How low can the lattice energy of rigid-ion K₂MgF₄ be, over all crystal structures?

Ions are modelled as classical hard spheres with central point charges: K⁺ of radius 1.4 Å, Mg²⁺ of radius 0.7 Å and F⁻ of radius 1.35 Å. Two ions that don't overlap have the energy Z_i Z_j/r, with r in Å, so the unit is e²/(4πε₀ Å), about 14.4 eV. The radii only define a model, which needn't reproduce a real compound. Bound E₀, the infimum of the Ewald energy per formula unit over all periodic arrangements with the composition K₂MgF₄, at any density and with any cell.

Bounds are rounded outwards (lower ones down, upper ones up), and the separate crystals' energies up. Gaps come from the printed bounds, as does the final percentage saved, which is rounded up.

Onsager spreads each charge over its ion's surface. By Newton's theorem no pair energy changes, and the total with the self-energies Z²/(2R) is a nonnegative field energy. So E₀ ≥ −(2/1.4 + 4/0.7 + 4/1.35)/2 ≈ −(1.4286 + 5.7143 + 2.963)/2 ≥ −5.06. Shells of like sign may overlap, since that only lowers their repulsion. So the cations' shells can grow by δ if the anions' shrink by δ. The best δ solves 2/(1.4 + δ)² + 4/(0.7 + δ)² = 4/(1.35 − δ)², and δ = 0.37 gives E₀ ≥ −(2/1.77 + 4/1.07 + 4/0.98)/2 ≈ −(1.1299 + 3.7383 + 4.0816)/2 ≥ −4.475.

The contact distances are K–K 2.8, K–Mg 2.1, K–F 2.75, Mg–Mg 1.4, Mg–F 2.05, F–F 2.7, and the radius ratios are 1.04 and 0.52. Each structure type (or its antitype) below has its free parameters tuned within a range and is shrunk until ions touch. Only the nearest shells are listed.
type | F around K | F around Mg | touching, to 0.5% | volume (Å³) | E, at most
K₂NiF₄ (c/a = 3.24) | 5 at 2.75, 4 at 2.91 | 6 at 2.05–2.06, 16 at 4.59 | K–F, Mg–F | 112 | −3.646
spinel | 6 at 2.75, 6 at 4.47 | 4 at 2.05, 12 at 4.31 | K–F, Mg–F | 144 | −3.441
The first is I4/mmm with a = 4.105 and c/a = 3.236, K at (0, 0, 0.362), Mg at (0, 0, 0), F at (0, 1/2, 0) and (0, 0, 0.155). Separate crystals, 2 KF (CsCl type, −0.6409 each) + MgF₂ (rutile type, −2.3375), give −3.619.
The K₂NiF₄ type lies 0.829 above the better smearing bound. No shells overlap in it, so all of that is field energy.

More generally, replace each pair energy by a smooth h_ij(r) that is no larger beyond contact. If the matrix of Fourier transforms ĥ_ij(k) is positive semidefinite, the sum of h over all pairs and self-pairs is a sum of squares over k, so E₀ ≥ −[2h_KK(0) + h_MgMg(0) + 4h_FF(0)]/2. A semidefinite program takes h_ij as a Gaussian-smoothed pair energy plus a polynomial in r² times a Gaussian, and interval arithmetic verifies it. Its dual is the relaxed optimum, a set of neighbour shells (uncertified, and counted only above 0.02 neighbours) that no crystal need have. Gaps are relative to the best lattice energy found.
method | F touching K | F touching Mg | h_KK(0), h_MgMg(0), h_FF(0) | lower bound | gap | seconds (per Gaussian width)
ionic radii | – | – | 0.714, 5.714, 0.741 | −5.06 | 39% | –
shifted radii | – | – | 0.5650, 3.7383, 1.0204 | −4.475 | 23% | –
degree 3 | 5.18 | 13.4 | 0.532, 3.185, 0.975 | −4.075 | 12% | 1.5
degree 7 | 4.53 | 12.3 | 0.4874, 2.9996, 0.9980 | −3.984 | 9.3% | 2.5
degree 15 | 4.72 | 12 | 0.481, 2.947, 1.007 | −3.969 | 8.9% | 3.6
degree 23 | 4.71 | 12 | 0.4812, 2.9492, 1.0063 | −3.969 | 8.9% | 8.8
So −3.969 ≤ E₀ ≤ −3.646.

nearest shells | relaxed optimum | K₂NiF₄ type
K around K | 0.8 at 5.79, 19.1 at 7.70 | 1 at 3.67, 4 at 4.11
Mg around K | 4.12 at 3.64, 1.99 at 5.01 | 4 at 3.43, 1 at 4.81
F around K | 4.71 at 2.75, 3.7 at 4.37 | 5 at 2.75, 4 at 2.91
Mg around Mg | 9.55 at 2.90, 6.21 at 4.22 | 4 at 4.11, 4 at 5.81
F around Mg | 12 at 2.05, 11.2 at 3.55 | 6 at 2.05–2.06, 16 at 4.59
F around F | 10.8 at 2.70, 14.7 at 4.12 | 6 at 2.90–2.91, 2 at 3.85
Without the hard cores between like charges, the bound falls to −4.002, and the optimum has F–F pairs at 2.58.

So forming K₂MgF₄ from the separate crystals above can save at most 9.7% of their lattice energy.